Weighted clusters for the spin-1/2 Heisenberg model on a six-coordinated trigonal net, J = (0.5, 1)

Spins 1/2 sit on an infinite six-coordinated trigonal net. Its 3D cell has six sites (A1 to A6), and A4(−1,0,0) is A4 shifted by (−1,0,0) cells. Each cell's 18 bonds form two symmetry classes:
class 1, J₁ = 0.5: A1–A2, A1–A3, A2–A4(−1,0,0), A3–A6, A4–A5, A5–A6(1,0,0) (making hexagons)
class 2, J₂ = 1: A1–A2(1,0,0), A1–A2(0,0,1), A1–A3(0,−1,0), A1–A3(0,0,−1), A2–A4, A2–A4(−1,−1,0), A3–A6(1,0,0), A3–A6(0,−1,0), A4–A5(0,−1,0), A4–A5(0,0,−1), A5–A6, A5–A6(1,0,−1) (making separate nets)
H = Σ J Sᵢ·Sⱼ counts each bond once, with ħ = 1. Bound the ground-state energy per site, e.

Bounds are rounded outwards (lower ones down, upper ones up). Unless stated otherwise, gaps and percentages come from the printed numbers.

Let c₁, c₂ be the means of ⟨S·S⟩ over each class. Then e = 0.5 c₁ + 2c₂. Adding angular momenta shows 4c₂ ≥ −3/2 on a four-arm star (A1, A2(1,0,0), A2(0,0,1), A3(0,−1,0), A3(0,0,−1)) and 2c₁ + 4c₂ ≥ −2 on a six-arm star (A1, A2, A3, A2(1,0,0), A2(0,0,1), A3(0,−1,0), A3(0,0,−1)). Multiplying by 0.25 and 0.25 and summing gives e ≥ −0.8750.

Any state bounds e from above. These repeat a unit along the given cell vectors, perhaps with commuting or disjoint gates on top, so that interval arithmetic can evaluate them on the infinite lattice.
optimized unit | repeated by | e ≤
six unentangled spins | (1,0,0) (0,1,0) (0,0,1) | −0.625 + 10⁻⁶
six spins with 18 commuting gates exp(−iθSᶻSᶻ), one a bond, in local axes | (1,0,0) (0,1,0) (0,0,1) | −0.7485
one 12-site cluster | (1,0,0) (0,1,0) (0,0,2) | −0.6959
two 12-site clusters joined by three 4-site and four 3-site gates | (1,1,−2) (1,0,1) (0,1,1) | −0.7343

For Anderson's cluster bound, spread one cell's total couplings, 3 for c₁ and 12 for c₂, over the matching terms in a cluster, to make an operator W. Averaged over its symmetry copies, ⟨W⟩ = 6e in the ground state, so e ≥ λ/6 for its lowest eigenvalue λ. The weights can be tuned, and other terms added with weights that cancel over equivalent places, since neither changes that average. These are five of 46 clusters tried with tuned weights, each the best trade-off of bound and simplicity in its size range, except IV, picked as a weaker contrast:
I, A1 with four of its six neighbours: A1, A2, A3, A2(1,0,0), A3(0,−1,0)
II, A1 with four of its six neighbours and three further sites: A1, A2, A3, A4, A6(0,−1,0), A5(0,−1,0), A2(1,0,0), A3(0,−1,0)
III, A1 with its six neighbours and four further sites: A1, A2, A3, A2(1,0,0), A3(0,−1,0), A2(0,0,1), A3(0,0,−1), A4, A6(0,−1,0), A1(0,0,1), A1(0,0,−1)
IV, a class-2 hexagon with six of its 24 neighbours: A1, A2(1,0,0), A4(0,−1,0), A5(0,−1,−1), A6(0,−1,−1), A3(0,0,−1), A2, A4, A1(0,0,−1), A5(0,−1,0), A3(0,−1,−1), A6(1,−1,−1)
V, A1 with its six neighbours and six further sites: A1, A2, A3, A2(1,0,0), A3(0,−1,0), A2(0,0,1), A3(0,0,−1), A4, A6(0,−1,0), A1(0,0,1), A1(0,0,−1), A6(1,0,0), A4(−1,−1,0)

The table has certified lower bounds on e, with the number of free weights in brackets. The gap is from a row's best bound to the best trial state's energy, relative to that energy's magnitude, 0.7485.
cluster | sites | bonds by class | equal weights | tuned weights | added pair terms | added four-site terms | gap | seconds
I | 5 | 2+2 | −1.0651 | none free | none free | none free | 42% | <0.1
II | 8 | 4+6 | −1.0380 | −1.0240 (3) | −1.0160 (5) | −1.0157 (13) | 36% | 0.2
III | 11 | 6+8 | −1.0017 | −0.8495 (5) | −0.8474 (9) | −0.8474 (27) | 13% | 1
IV | 12 | 6+12 | −0.9965 | none free | none free | none free | 33% | 0.1
V | 13 | 6+10 | −0.9508 | −0.8488 (6) | −0.8432 (16) | not run | 13% | 2
On V, tuned weights close 50% of the gap from −0.9508 and added pair terms 2.8%. The 11 sites of III beat the 12 of IV by 0.1491.

Number the sites of III from 1 to 11. Each row's terms share its weight evenly.
for | terms | equal weight | mean in a ground state of that W | tuned weight
c₁ | 1–2, 1–3 | 1 | −0.152 | 3.4
c₁ | 4–8, 5–9 | 1 | −0.380 | −0.2
c₁ | 6–10, 7–11 | 1 | −0.380 | −0.2
c₂ | 1–4, 1–5 | 3 | −0.362 | 5.8
c₂ | 1–6, 1–7 | 3 | −0.362 | 5.8
c₂ | 2–8, 3–9 | 3 | −0.487 | 0.2
c₂ | 2–11, 3–10 | 3 | −0.487 | 0.2
Equal weights let c₂ be −0.487 on 2–8 but −0.362 on the equivalent 1–6. Tuning gives these two terms the weights 0.10 and 2.9, and both means become −0.359 in a mixture of the tuned W's lowest states. For total Sᶻ = 1/2, 3/2, 5/2, 7/2, 9/2, W's lowest levels are −5.0984, −5.0984, −5.0984, −5.0866, −5.0675, and no other sector goes below the least of them. With these rounded weights, interval Cholesky factorization proves W ≥ −5.0985, so e ≥ −0.8498. The table's −0.8495 comes from a separate certificate, with the weights tuned to seven decimals.

That optimum still tells apart operators that the lattice makes equivalent. Added terms equalize the sets (a) and (b) in turn, each the best of up to four tried, using two of the four further free weights.
set | added terms | mean just before its turn | weight
(a) | S·S on 1–8, 1–9 | 0.216 | −1.1
(a) | S·S on 2–7, 3–6 | 0.241 | 1.1
(b) | S·S on 1–10, 1–11 | 0.224 | −1
(b) | S·S on 2–4, 3–5 | 0.243 | 1
The seven earlier weights are now 3.6, −0.3, −0.3, 6, 6, 0, 0. With this rounding, W ≥ −5.0854, so e ≥ −0.8476, a gain of 0.0022. With unrounded weights, the two steps bring 62% and 38% of the gain. The table's −0.8474 comes from a separate certificate, with all nine free weights tuned to seven decimals.

The best lower bound is the table's entry for V with added pair terms, whose certificate isn't printed. So −0.8432 ≤ e ≤ −0.7485, which is 0.1235 to 0.2182 below the unentangled state's −0.625. Quantum Monte Carlo on 1296 sites at temperature 1/40 gives an uncertified −0.7590 ± 0.0001, 89% of the way from the lower bound to the upper.
uncertified mean | optimum of cluster V | best trial state | difference × coefficient in e
c₁ | −0.2636 | −0.2478 | 0.0079
c₂ | −0.3557 | −0.3123 | 0.0868
The last column adds up to 0.0947, which is cluster V's gap.

Retuning cluster V, without added terms, at other values of J₁ gives these bounds, beside its uncertified means:
J₁ | e ≥ | c₁ | c₂
−0.1 | −0.7647 | 0.15 | −0.37
0.1 | −0.7632 | −0.15 | −0.37
0.3 | −0.8002 | −0.22 | −0.37
0.7 | −0.9048 | −0.29 | −0.35
0.9 | −0.9665 | −0.32 | −0.34
1.3 | −1.1038 | −0.36 | −0.32
Used as a trial state at another J₁, the original ground state has energy e + (c₁)(J₁ − 0.5), which can't be below that row's bound. Since e ≤ −0.7485, J₁ = 1.3 gives c₁ ≥ (−1.1038 + 0.7485)/0.8 ≥ −0.445 and J₁ = −0.1 gives c₁ ≤ (−0.7647 + 0.7485)/(−0.6) ≤ 0.027.